Laser alignment of trisilane at 10 GW/cm²

Treat trisilane (SMILES [SiH3][SiH2][SiH3]) as a rigid rotor with polarizabilities 17.2, 13.13 and 11.73 Å³ along its principal axes of inertia a, b and c (B3LYP/def2-SVPD), in a linearly polarized, nonresonant laser. With no angular momentum about the polarization, a state is a function of the polarization's direction n = (x, y, z) in that frame. In GHz, with L = −i n×∇ on the unit sphere, rounded rotational constants, a coupling of 0.3163 per Å³·GW/cm² and an isotropic shift dropped,

H = 9.2 L_x² + 1.95 L_y² + 1.71 L_z² − 17.3x² − 4.4y².

Ignoring nuclear spin, bound the ground level E, the distance δ to the lowest level that is odd under n → −n, and the alignment ⟨x²⟩. All claims are about this model, not about experiment.

Bounds, including derived ones, are rounded outwards (lower ones down, upper ones up). Percentages come from the printed numbers.

Write X = x², Y = y² and Z = z², so that X + Y + Z = 1. Since ‖(iL_x − w·yz)ψ‖² ≥ 0, L_x² ≥ w(Z − Y) − w²YZ for any real w, and cyclically for the other axes. The choices w = (−0.12, 2.27, −2.15) give

9.2 L_x² ≥ −1.104(Z − Y) − 0.13248YZ,
1.95 L_y² ≥ 4.4265(X − Z) − 10.048155ZX,
1.71 L_z² ≥ −3.6765(Y − X) − 7.904475XY,

so H ≥ U ≈ −9.197X − 6.9725Y − 5.5305Z − 0.1325YZ − 10.0482ZX − 7.9045XY. A quadratic on a triangle is lowest at a corner, or at a stationary point of an edge or of the inside. The corners give −9.1970, −6.9725 and −5.5305, and the stationary points −10.2103 at (0.682, 0, 0.318) and −10.2174 at (0.641, 0.359, 0). Hence E ≥ −10.218, where the potential alone gives −17.3.

The table shows what each square is worth, with the other w's optimized again. If the w's add to zero, U is the local energy of the exponential of a quadratic form, as in Barta's method. Slack is the distance to the best upper bound below, −9.31647227, relative to the zero-point energy 7.98.

choice | bound | slack
all three free | −10.218 | 11%
sum zero: (−0.12, 2.3, −2.18) | −10.219 | 11%
without 9.2 L_x² | −10.246 | 12%
without 1.95 L_y² | −12.01 | 34%
without 1.71 L_z² | −11.76 | 31%

Here the third free parameter gains almost nothing over Barta's form.

From above, |x|² has ⟨x²⟩ = 5/7 and energy 3.66·4/3 − 17.3·5/7 − 4.4/7, so E ≤ −8.105, too high by 15% of the zero-point energy. To converge, keep the spherical harmonics of one parity up to degree J (Ritz's upper bound), and among the rest replace the potential by −17.3. That lowers H and leaves only degree J + 2 coupled, while higher degrees lie above 1.71(J + 4)(J + 5) − 17.3.

J (even, odd) | E | odd level | δ | time
0, 1 | [−11.4, −7.2] | [−8.8, −7.5] | [−1.6, 3.9] | 9 ms
2, 3 | [−9.336, −9.245] | [−8.382, −8.369] | [0.86, 0.97] | 10 ms
4, 5 | [−9.31652, −9.31608] | [−8.379425, −8.379394] | [0.93665, 0.93713] | 10 ms
6, 7 | [−9.31647288, −9.31647227] | [−8.379422500, −8.379422473] | [0.937049, 0.937051] | 20 ms

This passes the three squares at J = 2. Without the laser δ would be 3.66, so it is now 0.26 of that. E is concave in the coefficient 17.3 of −x², with slope −⟨x²⟩. It is at least −9.19637 at 17.1 and −9.43717 at 17.5, and at most −9.31647 midway. So (−9.19637 + 9.31647)/0.2 ≤ ⟨x²⟩ ≤ (−9.31647 + 9.43717)/0.2, and the a axis of trisilane has 0.6005 ≤ ⟨x²⟩ ≤ 0.6035. The last Ritz state has means (0.602, 0.203, 0.195) for (X, Y, Z), uncertified.

Gaps and ratios use the printed bounds unless stated. Intermediate decimals and uncertified values are each rounded from full precision.